The saturation field of the Hubbard model on the Bernal stack of honeycomb lattices

Spin-½ electrons move on an infinite three-dimensional lattice with sites A, B, C and D in each cell. Each cell's bonds, with the far end's cell offset in brackets, are of two types:
  α (in the layers): A–B, C–D, B–A(1,0,0), D–C(1,0,0), B–A(0,1,0), D–C(0,1,0), with t = 1
  β (between layers): B–C, C–B(0,0,1), with t = 0.25
Coordination numbers are 3 for A and D, and 5 for B and C.

  H = −Σ_bonds t T_ij + Σ_sites (U/2) q_i²,

with T_ij = Σ_σ (c†_iσ c_jσ + h.c.) and q_i = n_i − 1. Here U = 8. There is n = 1 electron per site. A field adds −ω times the total Sᶻ. What is the least ω = ω_c at which the state with all spins up is a ground state?

Bounds are rounded outwards (lower ones down, upper ones up), and Lanczos's values of Δ up; a tiny safety margin can shift even round values. Percentages come from the printed bounds.

A lower bound on ω_c. The polarized state cannot hop, and is an eigenstate of H with energy 0 per site. If one flipped spin changes H by Δ, a dilute gas of them wins for ω < −Δ. Apply −S⁻_A + S⁻_B − S⁻_C + S⁻_D, summed over the cells R with phase exp(ik·R) at k = (0, 0, 0). Lanczos's recursion from this state has the diagonal elements 0, 8, 6532/817, ≈7.9824, ≈7.8916 and squared couplings 12.25, 817/98, ≈12.905, ≈8.0494. Numbers marked ≈ are rounded from exact fractions, which the later steps use. Two vectors give Δ = 4 − √(16 + 12.25) ≤ −1.3150, and further ones −1.4329, −1.4543 and −1.4569.
A larger basis has every configuration, up to translation, that H reaches in a few steps from a flip within one site. With 72 of them, the lowest Δ is about −1.433 at k = (0, 0, 0), −1.429 at (0, 0, π/2), −1.419 at (0, 0, π), −0.997 at (0, π, 0), −0.993 at (0, π, π/2), −0.981 at (0, π, π) and −1.152 at (2π/3, 2π/3, 2π/3). At k = (0, 0, 0) the proved bounds are:
steps | configurations | ω_c is at least
1 | 20 | 1.3155
2 | 72 | 1.4334
3 | 184 | 1.4547
4 | 384 | 1.4572
5 | 688 | 1.4576
The flip can also fall apart. A hole at k = (0, 0, 0) changes H by at most 0.7397, and a distant down electron at k = (0, 0, 0) by at most 0.7397, which together prove nothing.

An upper bound. Spread the terms of one cell of H − ωSᶻ over equivalent places in a cluster operator h, or in several (I, II, …). The whole is then a positive sum of symmetric copies of these, so if all spins up is lowest in each, it is an exact ground state. The table has the least ω for which this was proved, with each type of term's total shared equally and with the shares optimized. In equal sharing, each of several clusters counts once for every symmetric copy that it has per cell. The equivalent sites are A ~ D and B ~ C. Sites are named by position, so B100 is site B of cell (1,0,0).
row | sites | bonds | equal weights | optimized | excess over 1.4576 | seconds
(a) | A000 B000; B000 C000 | 1α; 1β | 4.718 | 3.649 | 150% | <0.1
(b) | A000 B000 C000 | 1α 1β | 5.410 | 3.281 | 125% | <0.1
(c) | B000 C000 D000 A010 | 2α 1β | 3.274 | 3.274 | 125% | <0.1
(d) | B000 C000 D000 C010 | 2α 1β | 3.511 | 2.639 | 81% | <0.1
(e) | A000 B000 C000 A010 A100 | 3α 1β | 4.363 | 2.266 | 55% | 0.1
(f) | B000 C000 D000 C010 C100 | 3α 1β | 2.744 | 2.272 | 56% | 0.2
(g) | B000 C000 D000 A010 B010 C010 | 4α 2β | 2.612 | 2.612 | 79% | 0.4
(h) | C000 A001 B001 C001 A011 A101 | 3α 2β | 6.221 | 2.232 | 53% | 0.4
(i) | B000 C000 A010 B010 A100 B100 A110 | 6α 1β | 2.671 | 2.144 | 47% | 2
(j) | B001 C010 A011 B011 C011 A021 A111 | 4α 2β | 5.401 | 2.008 | 38% | 2

Row (a), with sites numbered from 1 as listed, has bonds α 12 in I and β 12 in II. At ω = 3.65, take
  h on I = −6 T_12 + 8 q_1² + 6.603 q_2² − 7.3 Sᶻ_1 − 6.256 Sᶻ_2.
  h on II = −0.5 T_12 + 1.397(q_1² + q_2²)/2 − 1.044(Sᶻ_1 + Sᶻ_2)/2.
All spins up has −6.778 and −0.522. With Sᶻ lower by ½, 1, 3/2, … the lowest levels exceed that by about 4.61, 0.002, 11.45, 13.56 on I; 0.46, 0.0007, 0.98, 1.04 on II. So ω_c ≤ 3.65. The table's 3.649 has a separate certificate, not shown, with less rounded coefficients.

Row (b) has bonds α 12, β 23. At ω = 3.29, take
  h = −6 T_12 − 0.5 T_23 + 8 q_1² + 8.039 q_2² − 0.039 q_3² − 6.58 Sᶻ_1 − 6.43 Sᶻ_2 − 0.15 Sᶻ_3.
All spins up has −6.58. The levels exceed that by about 0.005, 0.01, 0.09, 0.22, 11.82, 13.16. So ω_c ≤ 3.29. The table's 3.281 has a separate certificate.

Row (e) has bonds α 12 24 25, β 23. At ω = 2.27, take
  h = −6(T_12 + T_24 + T_25)/3 − 0.5 T_23 + 8(q_1² + q_4² + q_5²)/3 + 8.058 q_2² − 0.058 q_3² − 4.54(Sᶻ_1 + Sᶻ_4 + Sᶻ_5)/3 − 4.345 Sᶻ_2 − 0.195 Sᶻ_3.
All spins up has −4.54. The levels exceed that by about 0.002, 0.003, 0.07, 0.23, 1.18, 1.32, 2.39, 2.53, 8.69, 9.08. So ω_c ≤ 2.27. The table's 2.266 has a separate certificate.

Row (h) has bonds α 23 35 36, β 13 34. At ω = 2.24, take
  h = −6(T_23 + T_35 + T_36)/3 − 0.5(T_13 + T_34)/2 + 8(q_2² + q_5² + q_6²)/3 + 0.04(q_1² + q_4²)/2 + 7.96 q_3² − 4.48(Sᶻ_2 + Sᶻ_5 + Sᶻ_6)/3 − 0.131(Sᶻ_1 + Sᶻ_4)/2 − 4.349 Sᶻ_3.
All spins up has −4.48. The levels exceed that by about 0.03, 0.006, 0.05, 0.07, 0.15, 0.16, 1.22, 1.24, 2.41, 2.42, 8.71, 8.96. So ω_c ≤ 2.24. The table's 2.232 has a separate certificate.

Row (j) is best, and equal weights reach only 2.612. Result: 1.4576 ≤ ω_c ≤ 2.008. So no larger complex can lie more than 0.5504 per flip below the best of the trial states. The upper bound comes from row (j), by a separate certificate that is not shown.